Three charges, L = 1 with even parity: bounding the mean square distance from particle 3 from both sides by a moment bootstrap

Particles 1, 2 and 3 move with masses 1, 1 and 0.2 and charges −1, −1 and 2, and their centre of mass is at rest. The distances of 1 and 2 from 3 are a and b, and from each other u. Throughout, ∇² stands for Σ∇ᵢ²/mᵢ and ∇f·∇g for Σ∇ᵢf·∇ᵢg/mᵢ, summed over the moving particles. E is the lowest level with orbital angular momentum 1 and even parity. In units with ħ = 1, in which the Coulomb energy of unit charges at unit distance is 1,
  H = −∇²/2 + V, with V = −2/a − 2/b + 1/u.
Take it as known from a trial state that E ≤ −0.1299. The trial state's other means are not bounds, however. The task is to bound the mean square distance from particle 3 in the exact state, without a basis set.

Use Hylleraas's coordinates s = a + b, t = a − b and u. Let p = ab, and let c = (a² + b² − u²)/(2ab) be the cosine of the angle at 3. So V = 1/u − 2s/p, and the configurations are |t| ≤ u ≤ s. The Cartesian coordinates x₁, y₁, x₂, y₂ are measured from 3. The lowest state with angular momentum 0 about the z axis is unique and has no nodes beyond those that its symmetry forces, so it is χ times a function of s, t and u that is even in t, where χ = x₁y₂ − y₁x₂. As ∇²χ = 0, ∇²(χf) = χΔf, where Δf = ∇²f + 2∇χ·∇f/χ. Then
  |∇s|² = 12 + 10c, |∇t|² = 12 − 10c, |∇u|² = 2, ∇s·∇t = 0, ∇s·∇u = s(1 − c)/u, ∇t·∇u = t(1 + c)/u, Δs = 24s/p, Δt = −24t/p, Δu = 8/u.
The quantity to bound is the mean of O = s²/4 + t²/4. In the trial state, which comes from a large variational calculation, this mean is about 289 (computed).

Let ψ be the lowest state, ⟨X⟩ the mean of X with weight |ψ|², and g = ∇ ln(ψ/χ). For any function f, ⟨f(H − E)⟩ = 0, which after integrating by parts reads
  ⟨f|g|²/2 + f(V − E) − Δf/4⟩ = 0.
For any vector field Y, integrating by parts gives
  ⟨Y·g + div Y/2⟩ = 0,
where div includes the weight |χ|², so that div(h∇v) = ∇h·∇v + hΔv. Here Y and ∇f must stay bounded near the charges, have no jumps, and grow at most like a power, so that no boundary term is left. The bootstrap keeps a few of these identities, forgets that they come from a wave function, and allows any probability distribution of the configuration and of g that satisfies them. The bound is the most extreme mean of any allowed distribution. An identity that this distribution already satisfies can't improve it alone. One that it violates may not either, if other distributions tie with it. To prove a bound, add the identities with multipliers, so that f and Y become sums, and κ multiplies the virial theorem, ⟨|g|²/2 − V′/2⟩ = 0, where V′ is the derivative of V with respect to a dilation, which multiplies each term by its degree in length. Completing the square in g gives
  ⟨f(V − E) − κV′/2 − Δf/4 + div Y/2 − |Y|²/(2(f + κ))⟩ ≤ 0, provided that f ≥ 0 and f + κ ≥ 0.
As f ≥ 0, this stays true with E raised to −0.1299. Call the function in these brackets U. Then if O + U ≥ C everywhere, ⟨O⟩ ≥ C, and if O − U ≤ C everywhere, ⟨O⟩ ≤ C. “Proved” means that this was verified rigorously for all configurations by Bernstein subdivision. Proved bounds are rounded outwards. Limits are for ε → 0⁺, and a vanishing probability can still add to a mean that is large there. The distributions are rounded, so they meet even the kept identities only to within about 3% of their terms.

Each round scans a list of 25 simple identities for single additions, taking each f with its matching Y. It also looks for groups, by adding all the identities up to some degree and, if they gain, dropping the least useful in turn. It sets aside additions that gain too little, are numerically doubtful, or would bring more than 8 new identities or 18 in all. Of the rest it keeps the one with the largest estimate of ln(old gap/new gap)/(n + 1), even if another has a better bound. Here n is the number of identities added, and the gap is to the trial state's mean of O. Any other additions shown are picked afterwards, and only if their bounds are worse and don't nearly tie. The tests on the distributions also come afterwards, and play no part in the choice.

First the lower bound. Start with (1) and (2):
  (1) f = 1: ⟨|g|²⟩/2 + ⟨1/u⟩ − 2⟨s/p⟩ − E = 0.
  (2) Y = ∇s: ⟨∇s·g⟩ + 12⟨s/p⟩ = 0.
With f = 300 and Y = 70∇s, ⟨O⟩ ≥ 50 is proved.

Round 1. Some of the candidate identities:
  (3) The virial theorem, from ⟨[H, G]⟩ = 0 for the generator G of dilations: ⟨|g|²⟩/2 + ⟨1/u⟩/2 − ⟨s/p⟩ = 0.
  (4) Y = ∇u: ⟨∇u·g⟩ + 4⟨1/u⟩ = 0.
  (5) f = u: ⟨u|g|²⟩/2 − 2⟨1/u⟩ + 1 − 2⟨su/p⟩ − E⟨u⟩ = 0.
  (6) Y = u∇u: ⟨u∇u·g⟩ + 5 = 0.
  (7) Y = t∇t: ⟨t∇t·g⟩ + 6 − 12⟨t²/p⟩ − 5⟨c⟩ = 0.
  (8) f = s: ⟨s|g|²⟩/2 + ⟨s/u⟩ − 6⟨s/p⟩ − 2⟨s²/p⟩ − E⟨s⟩ = 0.
  (9) Y = s∇s: ⟨s∇s·g⟩ + 6 + 12⟨s²/p⟩ + 5⟨c⟩ = 0.
  (10) Y = u∇s: ⟨u∇s·g⟩ + ⟨s(1 − c)/u⟩/2 + 12⟨su/p⟩ = 0.
Adding identities to those kept so far would give (computed):
  (3): ⟨O⟩ ≥ 123
  (4): ⟨O⟩ ≥ 82
  (3), (4), (5), (6), (7), (8) and (9): ⟨O⟩ ≥ 246
  (5) and (10): no gain (meaning under about 1% of what is left to gain)
Keep (3), (4), (5), (6), (7), (8) and (9). Leaving one of them out would give, for example (computed):
  (3), (4), (5), (6), (7) and (8) alone: ⟨O⟩ ≥ 178
  (4), (5), (6), (7), (8) and (9) alone: ⟨O⟩ ≥ 183
With f = 1820 + 140s + 136u, Y = (796 + 27s)∇s − 20t∇t + (104u − 800)∇u and κ = 5000, ⟨O⟩ ≥ 244 is proved.
The allowed distribution with the smallest ⟨O⟩ is about this one (computed), which no wave function has:
  probability 0.411 at s = 34.7, t = 1.2, u = 17.2 (59° apart as seen from 3), with g = −0.124∇s + 0.0017∇t − 0.0705∇u
  probability 0.32 at s = 28.8, t = 13.2, u = 13.2 (in line on the same side of 3), with g = −0.124∇s + 0.021∇t − 0.0453∇u
  probability 0.19 at s = 27.5, t = 5.3, u = 27.5 (in line on opposite sides of 3), with g = −0.107∇s + 0.0074∇t − 0.143∇u
  probability 0.079 at s = 14.5, t = 0, u = 13.6 (139° apart as seen from 3), with g = −0.111∇s − 0.0574∇u
  probability 0.003ε² at s = ε + ε², t = ε, u = ε (both at 3, in line on the same side of 3), with g = −0.117∇s + 0.117∇u

Round 2. Some of the candidate identities, tested on this distribution with E = −0.1299:
  (11) f = t²: ⟨t²|g|²⟩/2 + ⟨5c − 6⟩ + ⟨t²/u⟩ + 12⟨t²/p⟩ − 2⟨st²/p⟩ − E⟨t²⟩ = 0.
    Here the left side is 9.9 − 4.6 + 4.5 + 4.5 − 21.4 + 8.0 ≈ 0.9.
  (12) Y = t²∇s: ⟨t²∇s·g⟩ + 12⟨st²/p⟩ = 0.
    Here the left side is −156 + 128 ≈ −28.
  (13) f = u²: ⟨u²|g|²⟩/2 − 5 + ⟨u⟩ − 2⟨su²/p⟩ − E⟨u²⟩ = 0.
    Here the left side is 36.8 − 5.0 + 17.6 − 99.1 + 43.6 ≈ −6.1.
  (14) Y = u²∇s: ⟨u²∇s·g⟩ + ⟨s(1 − c)⟩ + 12⟨su²/p⟩ = 0.
    Here the left side is −499 + 19 + 595 ≈ 115.
  (15) f = su: ⟨su|g|²⟩/2 + ⟨s(c − 5)/u⟩/2 + ⟨s⟩ − 6⟨su/p⟩ − 2⟨s²u/p⟩ − E⟨su⟩ = 0.
    Here the left side is 66 − 4 + 30 − 16 − 151 + 68 ≈ −7.
  (16) Y = su∇s: ⟨su∇s·g⟩ + ⟨s²(1 − c)/u⟩/2 + ⟨u(6 + 5c)⟩ + 12⟨s²u/p⟩ = 0.
    Here the left side is −950 + 13 + 115 + 908 ≈ 86.
  (17) Y = s∇u: ⟨s∇u·g⟩ + ⟨s(9 − c)/u⟩/2 = 0.
    Here the left side is −7.19 + 7.67 ≈ 0.48.
  (10) as above.
    Here the left side is −30.3 + 0.5 + 31.7 ≈ 1.9.
Adding identities to those kept so far would give (computed):
  (11) and (12): no gain
  (13) and (14): ⟨O⟩ ≥ 254
  (15) and (16): ⟨O⟩ ≥ 253
  (17): no gain
  (10): ⟨O⟩ ≥ 251
Keep (13) and (14). With f = 3090 + 155s + 217u + 1.5u², Y = (1057 + 30s + 0.3u²)∇s − 30t∇t + (149u − 1280)∇u and κ = 5000, ⟨O⟩ ≥ 253 is proved.
One more round was tried, but did not end in a better proved bound.

Now the upper bound. Start with (1) and (2).
No bound is found with these alone, so the search first adds (4), (9), (11), (12), (18), (19) and (20):
  (18) Y = st∇t: ⟨st∇t·g⟩ + ⟨s(6 − 5c)⟩ − 12⟨st²/p⟩ = 0.
  (19) f = s²: ⟨s²|g|²⟩/2 − 6 + ⟨s²/u⟩ − 12⟨s²/p⟩ − 5⟨c⟩ − 2⟨s³/p⟩ − E⟨s²⟩ = 0.
  (20) Y = s²∇s: ⟨s²∇s·g⟩ + 2⟨s(6 + 5c)⟩ + 12⟨s³/p⟩ = 0.
With f = 1200 + 9.3s² + 5.1t² and Y = (200 + 7.6s + 0.9s² + 0.3t²)∇s − 1.2st∇t + 500∇u, ⟨O⟩ ≤ 475 is proved.

Round 1. Adding identities to those kept so far would give (computed):
  (5), (6), (7), (8), (10) and (17): ⟨O⟩ ≤ 333
  (10): ⟨O⟩ ≤ 444
  (6): ⟨O⟩ ≤ 428
Keep (5), (6), (7), (8), (10) and (17). Leaving one of them out would give, for example (computed):
  (5), (6), (7), (10) and (17) alone: ⟨O⟩ ≤ 353
  (5), (6), (7), (8) and (10) alone: ⟨O⟩ ≤ 360
With f = 5750 + 200s + 480u + 4.2s² + 9.04t² and Y = (1077 + 35s + 33u + 0.3s² + 0.87t²)∇s + (−40t − 1.04st)∇t + (−1197 − 44s + 215u)∇u, ⟨O⟩ ≤ 335 is proved.

Round 2. Some of the candidate identities:
  (21) Y = s²∇u: ⟨s²∇u·g⟩ + ⟨s²(5 − c)/u⟩ = 0.
  (22) Y = t²∇u: ⟨t²∇u·g⟩ + ⟨t²(5 + c)/u⟩ = 0.
  (23) Y = u²∇u: ⟨u²∇u·g⟩ + 6⟨u⟩ = 0.
  (24) Y = tu∇t: ⟨tu∇t·g⟩ + ⟨t²(1 + c)/u⟩/2 + ⟨u(6 − 5c)⟩ − 12⟨t²u/p⟩ = 0.
Adding identities to those kept so far would give (computed):
  (21): ⟨O⟩ ≤ 324
  (3): no gain
  (22): ⟨O⟩ ≤ 329
  (23) and (24): ⟨O⟩ ≤ 314
  (23): ⟨O⟩ ≤ 326
  (24): ⟨O⟩ ≤ 322
Keep (23) and (24). With f = 8110 − 30s + 750u + 6.2s² + 11.7t² and Y = (1366 + 13.8s + 52u + 0.54s² + 1.18t²)∇s + (−47t − 0.29st − tu)∇t + (−1560 − 14s + 186u + u²)∇u, ⟨O⟩ ≤ 316 is proved.

Round 3. Adding identities to those kept so far would give (computed):
  (22): ⟨O⟩ ≤ 310.2
  (3): ⟨O⟩ ≤ 312.8
Keep (22). With f = 8287 + 40s + 740u + 5.9s² + 14.818t² and Y = (1433.5 + 22.4s + 50u + 0.5s² + 1.53t²)∇s + (−47t − 0.145st − 1.3tu)∇t + (−1660 − 25s + 220u + 1.1t² + 0.6u²)∇u, ⟨O⟩ ≤ 312 is proved.

Together, 253 ≤ ⟨O⟩ ≤ 312.